Frustrating spins 1 on a tetrahedron with a dangling site

All 5 sites have spin s = 1. H = Σ J Sᵢ·Sⱼ over 7 bonds:
J = 1 on 1–2, 1–3, 1–4, 4–5
J = x on 2–3, 2–4, 3–4
As x rises from 0, bound the first point x* at which the ground state's total spin changes.

Bounds are rounded outwards (lower ones down, upper ones up), and the intercepts and slopes of the states' lines are rounded up. Percentages come from the printed bounds.

Write H = A + xB. For x ≤ 0, Lieb–Mattis applies to the sublattices {1,5} and {2,3,4}, of spins 2×1 = 2 and 3×1 = 3, so S = 1. Let E be the lowest energy with S = 1, and F that of the other 5 sectors. Certified diagonalization (<0.1 s) gives, at x = 0:
S | multiplets | energy ≥ | slope ⟨B⟩ ≤
0 | 6 | −4.646 | −0.105
1 | 15 | −5.602 | 2.613
2 | 15 | −4.890 | 2.492
3 | 10 | −3.273 | 2.886
4 | 4 | −0.171 | 2.935
The one sector left out has energy ≥ 3.999.

Split B into solvable pieces, with S(…) summing spins:
  0.5 S(2,3,4)² ≥ 0
Subtract the squares' s(s+1) terms, 1.5×2 = 3. So B ≥ −3. By Weyl, F ≥ −4.89 − 3x while E's state at x = 0 gives E ≤ −5.601 + 2.613x, so x* ≥ 0.711/5.613 ≥ 0.126.

E and F are concave, so they lie above their chords and below their states' lines ⟨A⟩ + x⟨B⟩. The spin holds while one of E's lines is under F's chords, and has changed once one of F's lines is under E's chords. A coarse scan first finds the spin changed at x = 0.5, so start there.
x = 0.5: E ≥ −4.676 with line −4.902 + 0.454x, and F ≥ −4.73 (S = 0) with line −4.597 − 0.263x.
  −5.601 + 2.613x minus F's chord is −0.711 at 0 and 0.4355 at 0.5, so x* ≥ 0.5×0.711/1.1465 ≥ 0.31.
  −4.597 − 0.263x minus E's chord is 1.005 at 0 and −0.0525 at 0.5, so x* ≤ 0.5×1.005/1.0575 ≤ 0.48.
x = 0.4: E ≥ −4.759 with line −5.233 + 1.188x, and F ≥ −4.706 (S = 0) with line −4.62 − 0.212x.
  [0, 0.4] is safe: at worst, at 0.4, −4.757 < −4.706.
  −5.233 + 1.188x minus F's chord is −0.0518 at 0.4 and 0.091 at 0.5, so x* ≥ 0.4 + 0.1×0.0518/0.1428 ≥ 0.436.
  −4.597 − 0.263x minus E's chord is 0.0568 at 0.4 and −0.0525 at 0.5, so x* ≤ 0.4 + 0.1×0.0568/0.1093 ≤ 0.452.
x = 0.46: E ≥ −4.7 with line −5.0431 + 0.7462x, and F ≥ −4.7193 (S = 0) with line −4.6083 − 0.241x.
  −5.0431 + 0.7462x minus F's chord is −0.03862 at 0.4 and 0.019452 at 0.46, so x* ≥ 0.4 + 0.06×0.03862/0.058072 ≥ 0.4399.
  −4.6083 − 0.241x minus E's chord is 0.0543 at 0.4 and −0.01916 at 0.46, so x* ≤ 0.4 + 0.06×0.0543/0.07346 ≤ 0.4444.
x = 0.442: E ≥ −4.7146 with line −5.1036 + 0.8803x, and F ≥ −4.7151 (S = 0) with line −4.6125 − 0.2318x.
  −5.1036 + 0.8803x minus F's chord is −0.04548 at 0.4 and 0.0005926 at 0.442, so x* ≥ 0.4 + 0.042×0.04548/0.0460726 ≥ 0.4414.
  −4.6125 − 0.2318x minus E's chord is 0.05378 at 0.4 and −0.0003556 at 0.442, so x* ≤ 0.4 + 0.042×0.05378/0.0541356 ≤ 0.4418.

So 0.4414 ≤ x* ≤ 0.4418. The width is 0.091% of the lower end, and Weyl's bound reached 29% of that end. To first order in x, S = 0 would cross at (−4.646 + 5.602)/(2.613 + 0.105) ≈ 0.352. Classical spins start to cant near 0.333. Further diagonalization finds a ground state with S = 0 at x = 0.443 and 0.5; S = 0 or 1 (tied to rounding) at x = 1; S = 1 at x = 1.5, 2 and 3; S = 0 at x = 5 and 10.